Casimir bounds for Cr₁₆ as a polyhedron of 13 triangles, 3 quadrilaterals and 3 pentagons

All 16 sites are Cr³⁺ (s = 3/2). H = Σ J Sᵢ·Sⱼ over 33 bonds (model values, cm⁻¹):
J = 10 on the path 1–2–…–16, 1–3, 1–6, 2–8, 4–9, 4–10, 4–16, 5–16, 6–12, 6–16, 7–12, 8–10, 8–12, 10–14, 10–15, 11–14, 12–14, 13–16, 14–16
Bound E₀, the lowest of its 4.3×10⁹ energies, by splitting H into solvable pieces.

Bounds are rounded outwards (lower ones down, upper ones up). Gaps, the slack and its shares come from the printed numbers.

If H is a sum of pieces, E₀ is at least the sum of their lowest eigenvalues. S(A) sums the spins on the sites A, so S(A)² = Σ s(s+1) + 2Σ Sᵢ·Sⱼ. Two such spins of sizes a and b, coupled to c (written a ⊗ b → c), have S(A)·S(B) = [c(c+1) − a(a+1) − b(b+1)]/2. Images are under the 6 symmetries generated by (1 2)(5 9)(6 8)(10 16)(11 13) and (1 3)(4 6)(7 9)(10 12)(13 15).

Minimizing each bond, E₀ ≥ −33×10×(3/2)×(3/2 + 1) = −1237.5. That would need S₁₀·S(4,8,9,11,14,15) = −6×3.75 = −22.5, below its minimum −15.

A star is a site with some of its neighbours. A linear program shares the couplings among stars:
  5 S₁₀·S(4,8,9,11,14,15) ≥ −5×(3/2)×(9 + 1) = −75; likewise S₁₂·S(6,7,8,11,13,14) and S₁₆·S(4,5,6,13,14,15)
  5 S₁₄·S(10,11,12,13,15,16) ≥ −5×(3/2)×(9 + 1) = −75
  5 S₄·S(3,5,9,10,16) ≥ −5×(3/2)×(15/2 + 1) = −63.75; likewise S₆·S(1,5,7,12,16) and S₈·S(2,7,9,10,12)
  5 S₁·S(2,3,6) ≥ −5×(3/2)×(9/2 + 1) = −41.25; likewise S₂·S(1,3,8) and S₃·S(1,2,4)
  5 S₅·S(4,6,16) ≥ −5×(3/2)×(9/2 + 1) = −41.25; likewise S₇·S(6,8,12) and S₉·S(4,8,10)
  5 S₁₁·S(10,12,14) ≥ −5×(3/2)×(9/2 + 1) = −41.25; likewise S₁₃·S(12,14,16) and S₁₅·S(10,14,16)
Pairs in several pieces get their full J: 2×5 = 10 on 1–2, 1–6, 4–5, 4–10, 5–16, 10–11, 10–14, 11–14 (and pairs equivalent by symmetry). So E₀ ≥ −3×75 − 75 − 3×63.75 − 3×41.25 − 3×41.25 − 3×41.25 = −862.5. No weights do better: ⟨Sᵢ·Sⱼ⟩ = −3 on 1–2, 4–5; −2.25 on 1–6, 4–10, 5–16; −2.875 on 10–11; −2.5 on 10–14, 11–14 (and images) obeys all such inequalities at this energy. But it makes S(1,2,3)² = 11.25 + 2×(−3×3) = −6.75, below its minimum 0.75.

Adding triangles:
  5 S₁₀·S(4,8,11,15) ≥ −5×(3/2)×(6 + 1) = −52.5; likewise S₁₂·S(6,8,11,13) and S₁₆·S(4,6,13,15)
  5 S(1,2,3)² ≥ 5×(1/2)×(3/2) = 3.75
  5 S₄·S(3,5) ≥ −5×(3/2)×(3 + 1) = −30; likewise S₄·S(3,9), S₆·S(1,5), S₆·S(1,7), S₈·S(2,7) and S₈·S(2,9)
  2.5 S(4,5,16)² ≥ 2.5×(1/2)×(3/2) = 1.875; likewise S(4,9,10)², S(5,6,16)², S(6,7,12)², S(7,8,12)² and S(8,9,10)²
  2.5 S(10,11,14)² ≥ 2.5×(1/2)×(3/2) = 1.875 [6 images]
Pairs in several pieces get their full J: 2×5 = 10 on 1–6, 4–5, 4–10, 5–16, 10–11, 10–14, 11–14 (and pairs equivalent by symmetry). Subtract the squares' s(s+1) terms, 105×3.75 = 393.75. So E₀ ≥ −3×52.5 + 3.75 − 6×30 + 6×1.875 + 6×1.875 − 393.75 = −705. Bicliques such as S(10,12)·S(8,11,14) gain nothing.

S(A)², S(B)² and S(A)·S(B) commute, so mixed pieces are solvable too, bonded or not:
  −(9/10) S(1,2,3)·S(4,5,16) + (3/8) S(1,2,3)² + (3/8) S(4,5,16)² is least at 9/2 ⊗ 9/2 → 9: −(9/10)×(81/4) + (3/8)×(99/4) + (3/8)×(99/4) = 27/80 [6 images]
  (43/5) S₄·S(3,5,9,10,16) + (23/20) S(3,5,9,10,16)² is least at 3/2 ⊗ 11/2 → 4: (43/5)×(−39/4) + (23/20)×(143/4) = −3419/80 [3 images]
  −(7/10) S₅·S(1,3,4,9,10) + (9/40) S(1,3,4,9,10)² is least at 3/2 ⊗ 3/2 → 3: −(7/10)×(9/4) + (9/40)×(15/4) = −117/160 [6 images]
  −(7/10) S₁₀·S(2,3,4,5,16) + (9/40) S(2,3,4,5,16)² is least at 3/2 ⊗ 3/2 → 3: −(7/10)×(9/4) + (9/40)×(15/4) = −117/160 [6 images]
  −(9/20) S(5,16)·S(4,9,10) + (3/40) S(5,16)² + (9/20) S(4,9,10)² is least at 1 ⊗ 1/2 → 3/2: −(9/20)×(1/2) + (3/40)×2 + (9/20)×(3/4) = 21/80 [6 images]
  (7/5) S₁·S(2,3,6) + (9/20) S(2,3,6)² is least at 3/2 ⊗ 3/2 → 0: (7/5)×(−15/4) + (9/20)×(15/4) = −57/16 [3 images]
  10 S₁₁·S(10,12,14) + (5/2) S(10,12,14)² is least at 3/2 ⊗ 5/2 → 1: 10×(−21/4) + (5/2)×(35/4) = −245/8 [3 images]
  −5 S₁₀·S₁₂ ≥ −5×(3/2)×(3/2) = −45/4; likewise S₁₀·S₁₆ and S₁₂·S₁₆
Pairs in several pieces get their full J: 2×7/5 + 9/10 + 6×3/4 + 4×9/20 = 10 on 1–2; 9/10 + 2×9/20 − 2×9/10 = 0 on 1–4; 23/10 + 2×9/20 − 2×7/10 − 2×9/10 = 0 on 1–5, 1–12; 43/5 + 7/5 + 4×9/20 − 2×9/10 = 10 on 1–6; 4×9/20 − 2×9/10 = 0 on 1–9, 1–10; 43/5 + 9/10 + 3/4 + 2×9/20 − 9/20 − 7/10 = 10 on 4–5, 4–10; 23/10 − 2×9/20 − 2×7/10 = 0 on 5–7, 5–10; 2×23/10 + 2×9/10 + 2×3/4 + 4×9/20 + 2×3/20 = 10 on 5–16; 5 + 23/10 − 2×9/20 − 2×7/10 − 5 = 0 on 10–12; 2×5 = 10 on 10–14 (and pairs equivalent by symmetry). Subtract the squares' s(s+1) terms, (399/5)×(15/4) = 1197/4. So E₀ ≥ 6×27/80 − 3×3419/80 − 6×117/160 − 6×117/160 + 6×21/80 − 3×57/16 − 3×245/8 − 3×45/4 − 1197/4 = −11379/20.

Any state's mean energy bounds E₀ from above. A collinear state with 2, 4, 6, 8, 11, 13, 15 down frustrates 1–3, 2–8, 5–16, 7–12, 9–10, 10–14, 12–14, 14–16 and gives −25×22.5 + 8×22.5 = −382.5. In a coupled state Sᵢ acts as gᵢS(A) (projection theorem), with g = 1 at first. Joining A to B adds the energy K times the product S(A)·S(B), where K = Σ J gᵢgⱼ over the bonds between them:
  Align S(4,6) to 3: g = 1/2.
  Align S(5,16) to 3: g = 1/2, inner bonds 10×2.25 = 22.5.
  Align S(7,9,10,12) to 6: g = 1/4, inner bonds 2×10×2.25 = 45.
  Align S(11,13,15) to 9/2: g = 1/3.
  S₁ with S₃, 3/2 ⊗ 3/2 → 2: product (6 − 3.75 − 3.75)/2 = −0.75, K = 10, energy −7.5; g scales by 1/2 and 1/2.
  S(7,9,10,12) with S₈, 6 ⊗ 3/2 → 9/2: product (24.75 − 42 − 3.75)/2 = −10.5, K = 4×10×(1/4) = 10, energy −105; g scales by (42 − 10.5)/24.75 = 14/11 and −3/11.
  S(1,3) with S₂, 2 ⊗ 3/2 → 1/2: product (0.75 − 6 − 3.75)/2 = −4.5, K = 2×10×(1/2) = 10, energy −45; g scales by (6 − 4.5)/0.75 = 2 and −1.
  S(1,2,3) with S(5,16), 1/2 ⊗ 3 → 7/2: product (15.75 − 0.75 − 12)/2 = 1.5, K = 0, energy 0; g scales by (0.75 + 1.5)/15.75 = 1/7 and 6/7.
  S(11,13,15) with S₁₄, 9/2 ⊗ 3/2 → 4: product (20 − 24.75 − 3.75)/2 = −4.25, K = 3×10×(1/3) = 10, energy −42.5; g scales by (24.75 − 4.25)/20 = 41/40 and −1/40.
  S(1,2,3,5,16) with S(7,8,9,10,12), 7/2 ⊗ 9/2 → 8: product (72 − 15.75 − 24.75)/2 = 15.75, K = 10×(−3/11)×(−1/7) = 30/77, energy 135/22; g scales by (15.75 + 15.75)/72 = 7/16 and 9/16.
  S(1,2,3,5,7,8,9,10,12,16) with S(4,6), 8 ⊗ 3 → 5: product (30 − 72 − 12)/2 = −27, K = 2×10×(1/16)×(1/2) + 4×10×(3/16)×(1/2) + 4×10×(63/352)×(1/2) = 175/22, energy −4725/22; g scales by (72 − 27)/30 = 3/2 and −1/2.
  S(1…10,12,16) with S(11,13,14,15), 5 ⊗ 4 → 1: product (2 − 30 − 20)/2 = −24, K = 4×10×(189/704)×(41/120) + 2×10×(−1/40)×(189/704) + 2×10×(9/32)×(41/120) + 10×(−1/40)×(9/32) = 237/44, energy −1422/11.
So E₀ ≤ 22.5 + 45 − 7.5 − 105 − 45 − 42.5 + 135/22 − 4725/22 − 1422/11 = −10349/22, with S = 1.

method | certified E₀ | relative gap to −501.53
33 bonds | ≥ −1237.50 | 147%
+ 342 stars | ≥ −862.50 | 72%
+ 13 triangles | ≥ −705.00 | 41%
+ 18 bicliques | ≥ −705.00 | 41%
36 pieces as above | ≥ −568.95 | 13%
best mixed pieces found on pairs, ≤ 6 connected sites, stars or bicliques (0.6 s) | ≥ −561.92 | 12%
SDP, ⟨O†O⟩ ≥ 0 for O linear in the spins (30 moments, <0.1 s) | ≥ −680.94 | 36%
SDP, O quadratic (1370 moments, 3 s) | ≥ −513.94 | 2.5%
collinear | ≤ −382.50 | 24%
coupled | ≤ −470.40 | 6.2%
matrix-product state (80 multiplets kept, S = 2, 7 s) | ≤ −501.53 | 0

Uncertified ⟨Sᵢ·Sⱼ⟩, averaged over images, in the matrix-product state (coupled state in brackets): −1.32 (−1.75) on 1–2, −1.57 (−0.36) on 1–6, −2.45 (−2.52) on 4–5, −2.12 (−2.52) on 4–10, 1.69 (2.25) on 5–16, −2.45 (−2.24) on 10–11, −0.08 (0.16) on 10–14, −1.38 (−1.42) on 11–14. The last split's slack, −501.53 + 568.95 = 67.42, divides among its pieces by how far their means in that state (from unrounded correlations) exceed their minima:
piece | mean | minimum | share with images
10 S₁₁·S(10,12,14) + 2.5 S(10,12,14)² | −25.2 | −30.625 | 24%
8.6 S₄·S(3,5,9,10,16) + 1.15 S(3,5,9,10,16)² | −39.2 | −42.7375 | 16%
−0.45 S(5,16)·S(4,9,10) + 0.075 S(5,16)² + 0.45 S(4,9,10)² | 2.0 | 0.2625 | 15%
−0.9 S(1,2,3)·S(4,5,16) + 0.375 S(1,2,3)² + 0.375 S(4,5,16)² | 1.94 | 0.3375 | 14%
−0.7 S₅·S(1,3,4,9,10) + 0.225 S(1,3,4,9,10)² | 0.47 | −117/160 | 11%
−0.7 S₁₀·S(2,3,4,5,16) + 0.225 S(2,3,4,5,16)² | 0.46 | −117/160 | 11%
1.4 S₁·S(2,3,6) + 0.45 S(2,3,6)² | −2.5 | −3.5625 | 5%
−5 S₁₀·S₁₂ | −10.31 | −11.25 | 4%